Ising model on the hyperkagome lattice, with J₁, J₂, Y and h

The infinite hyperkagome lattice has sites (1,−1,−1), (2,0,−1), (−1,1,−1), (1,0,0), (0,1,0), (−1,2,0), (−1,−1,1), (0,0,1), (2,2,1), (0,−1,2), (2,1,2), (1,2,2), repeated with periods (4,0,0), (0,4,0) and (0,0,4), with metric R² = x² + y² + z². Each site has a spin σ = ±1, and H = Σ J σᵢσⱼ + Σ Y σᵢσⱼσₖσₗ − Σ h σᵢ, counting each pair once, with couplings labelled by symmetry class. Y acts on every image of the tetrahedron (1,0,0), (0,1,0), (−1,−1,1), (0,0,1) (2 per site).

class | R² | example | pairs per site
1 | 2 | (1,0,0) to (0,1,0) | 2
2 | 6 | (2,0,−1) to (0,1,0) | 2

Bound the ground-state energy per site, E₀, for (J₁, J₂, Y, h) = (5, 1, 1, 18), (4, 1, −1, 3) and (8, 5, −2, 17).

With spatial averages M = ⟨σ⟩, C = ⟨σᵢσⱼ⟩ and U = ⟨σᵢσⱼσₖσₗ⟩, the energy per site is E = 2J₁C₁ + 2J₂C₂ + 2YU − hM. An inequality that holds in every state of a small cluster can be averaged over all the cluster's symmetry images. That makes it a linear constraint on these moments in any configuration, periodic or not. Below, a, b, c, … are the values on a cluster's sites, in order, and brackets give the classes of their pairs. Each step adds a constraint that the last optimum violates, and minimizes E again. The steps were picked from a wider search, with the final certificate known.

For (5, 1, 1, 18), E = −18M + 10C₁ + 2C₂ + 2U. Term by term, E ≥ −32 at the moments (M, C₁, C₂, U) = (1, −1, −1, −1).
On the pair a (1,0,0), b (0,1,0) [in class 1], L₁ = ⟨(1−a)(1−b)⟩ = 1 − 2M + C₁ ≥ 0. It was −2 at the last optimum; now linear programming gives E ≥ −14 at (0, −1, −1, −1).
On the equilateral triangle a (1,0,0), b (0,1,0), c (0,0,1) [all pairs in class 1], ⟨(a+b+c)²⟩ = 3 + 6C₁ ≥ 1, as the sum is odd, so L₂ = 1 + 3C₁ ≥ 0. It was −2; now E ≥ −40/3 at (1/3, −1/3, −1, −1).
On (2,0,−1), (0,1,0) [in class 2], L₃ = ⟨(1−a)(1−b)⟩ = 1 − 2M + C₂ ≥ 0. It was −2/3; now E ≥ −12 at (1/3, −1/3, −1/3, −1).
On the tetrahedron a (1,0,0), b (0,1,0), c (−1,−1,1), d (0,0,1), add these lines, whose means follow the arrows:
  ab + cd → 2C₁
  abcd → U
Over 2⁴ states the least sum is −1, so L₄ = 1 + 2C₁ + U ≥ 0. It was −2/3; now E ≥ −11 at (1/2, 0, 0, −1).
The certificate is E + 11 = 7L₁ + 2L₃ + (3/2)L₄ + (1/2)(1 + U), in which no term is negative. From above, a search of periodic cells suggests σ = −1 only where x − y + z ≡ 3 mod 4 (12-site cell). Per cell 12 of 24 and 12 of 24 pairs are antiparallel, which matches the optimum, so E₀ = −11.
Relative to the ordering energy (a uniformly random configuration’s energy minus this one’s), 11, the gap went 191%, 27%, 21%, 9.1%, 0, and dropping one constraint reopens it to 82% (L₁), 18% (L₃) or 9.1% (L₄). As C₂ = −L₁ + L₃ + (1/2)L₄ − (1/2)(1 + U), any configuration within ε of E₀ has −ε ≤ C₂ ≤ (1/2)ε.

For (4, 1, −1, 3), E = −3M + 8C₁ + 2C₂ − 2U. With L₁ to L₄, E ≥ −20/3 at (0, −1/3, −1, 1).
On (2,0,−1), (1,0,0), (0,1,0) [ab, bc in class 1; ac in 2], (a+b+c)² ≥ 1 gives L₅ = 1 + 2C₁ + C₂ ≥ 0. It was −2/3; now E ≥ −19/3 at (1/3, −1/3, −1/3, 1).
On the sites of L₄, add:
  −(a + b + c + d) → −4M
  bd + cd → 2C₁
  bc → C₂
  −abcd → −U
Over 2⁴ states the least sum is −2, so L₆ = 2 − 4M + 2C₁ + C₂ − U ≥ 0. It was −4/3; now E ≥ −16/3 at (0, −1/3, −1/3, 1).
The certificate is E + 16/3 = (4/3)L₂ + (5/4)L₅ + (3/4)L₆ + (5/4)(1 − U). Take σ = −1 only where z ≡ 1 mod 2 (12-site cell). Per cell 16 of 24 and 16 of 24 pairs are antiparallel, which matches the optimum, so E₀ = −16/3.
Relative to the ordering energy, 16/3, the gap went 25%, 19%, 0, and dropping one constraint reopens it to 50% (L₂), 16% (L₅) or 19% (L₆). For general couplings the multipliers are (2J₁ − 4J₂)/3 on L₂, (8J₂ − h)/4 on L₅, h/4 on L₆ and (−8Y − h)/4 on (1 − U). Varying h alone, the proof holds for 0 ≤ h ≤ 8.

For (8, 5, −2, 17), E = −17M + 16C₁ + 10C₂ − 4U. With L₁ to L₆, E ≥ −14 at (0, 0, −1, 1).
On the sites of L₄, add:
  −ad → −C₁
  bc → C₂
  −abcd → −U
Over 2⁴ states the least sum is −1, so L₇ = 1 − C₁ + C₂ − U ≥ 0. It was −1; now E ≥ −95/7 at (1/7, −1/7, −5/7, 3/7).
On a (2,1,−2), b (1,−1,−1), c (2,0,−1), d (3,1,−1), e (1,0,0), f (0,1,0), g (4,1,0), k (3,2,0), l (0,0,1), m (2,2,1), o (3,3,1), p (2,1,2), r (1,2,2), add:
  −(a + b + c + e + g + k + l + m + o + r) − 2d → −12M
  ac + ad + bc + cd + dg + dk + el + gk + ko + mr → 10C₁
  3(de + dm) + 2(bl + or) + ab + ak + cf + cg + go + kp → 16C₂
  2em − (fr + lp) → 0, in a further class 2‴, with R² = 6
  −(abce + bcef + befl + gkmo + kmop + mopr) → −6U
Over 2¹³ states the least sum is −16, so L₈ = 8 − 6M + 5C₁ + 8C₂ − 3U ≥ 0. It was −4/7; now E ≥ −229/17 at (3/17, −3/17, −11/17, 5/17).
The certificate is E + 229/17 = (35/34)L₃ + (139/34)L₅ + (59/17)L₆ + (3/17)L₈. Take σ = −1 only at (2,−3,−2), (0,−1,−2), (0,3,−2), (1,6,−2), (0,7,−2), (3,−3,−1), (2,0,−1), (3,1,−1), (1,3,−1), (3,5,−1), (0,−3,0), (4,−3,0), (7,−2,0), (0,1,0), (7,2,0), (0,5,0), (3,6,0), (7,6,0), (0,−4,1), (−2,−2,1), (7,−1,1), (0,0,1), (4,0,1), (−2,2,1), (3,3,1), (7,3,1), (0,4,1), (−2,6,1), (7,7,1), (2,−3,2), (1,−2,2), (2,1,2), (1,2,2), (2,5,2), (1,6,2), (−2,−4,3), (−2,0,3), (−2,4,3), (1,−4,4), (1,0,4), (1,4,4), (1,−1,7), (1,3,7), (1,7,7), with periods (4,0,4), (−4,0,8), (0,12,0) (108-site cell). Per cell 136 of 216 and 160 of 216 pairs are antiparallel, and the moments are (5/27, −7/27, −13/27, 5/27), so −229/17 ≤ E₀ ≤ −347/27. The gap, (35/34)·(4/27) + (59/17)·(2/27) + (3/17)·(32/27) = 284/459, comes from L₃ = 4/27, L₆ = 2/27 and L₈ = 32/27. The search did not close it.
Relative to the ordering energy, 347/27, the gap went 8.9%, 5.6%, 4.8%, and dropping one constraint widens it to 13% (L₃), 15% (L₅), 30% (L₆) or 5.6% (L₈). The simpler choice of σ = −1 only at (1,2,−2), (0,3,−2), (3,1,−1), (−1,−2,0), (0,1,0), (3,2,0), (1,4,0), (−1,3,1), (0,−1,2), (−2,1,2), (1,2,2), (1,−1,3), (3,1,3), (1,3,3), (0,1,4), with periods (4,0,4), (0,4,4), (4,4,−4) (36-site cell) has moments (1/6, −1/3, −1/3, 1/3), so the certificate's nonzero terms are L₃ = 1/3 and L₈ = 5/3, and it lies (35/34)·(1/3) + (3/17)·(5/3) = 65/102 above the lower bound.

The searches whose results were kept took 2 s.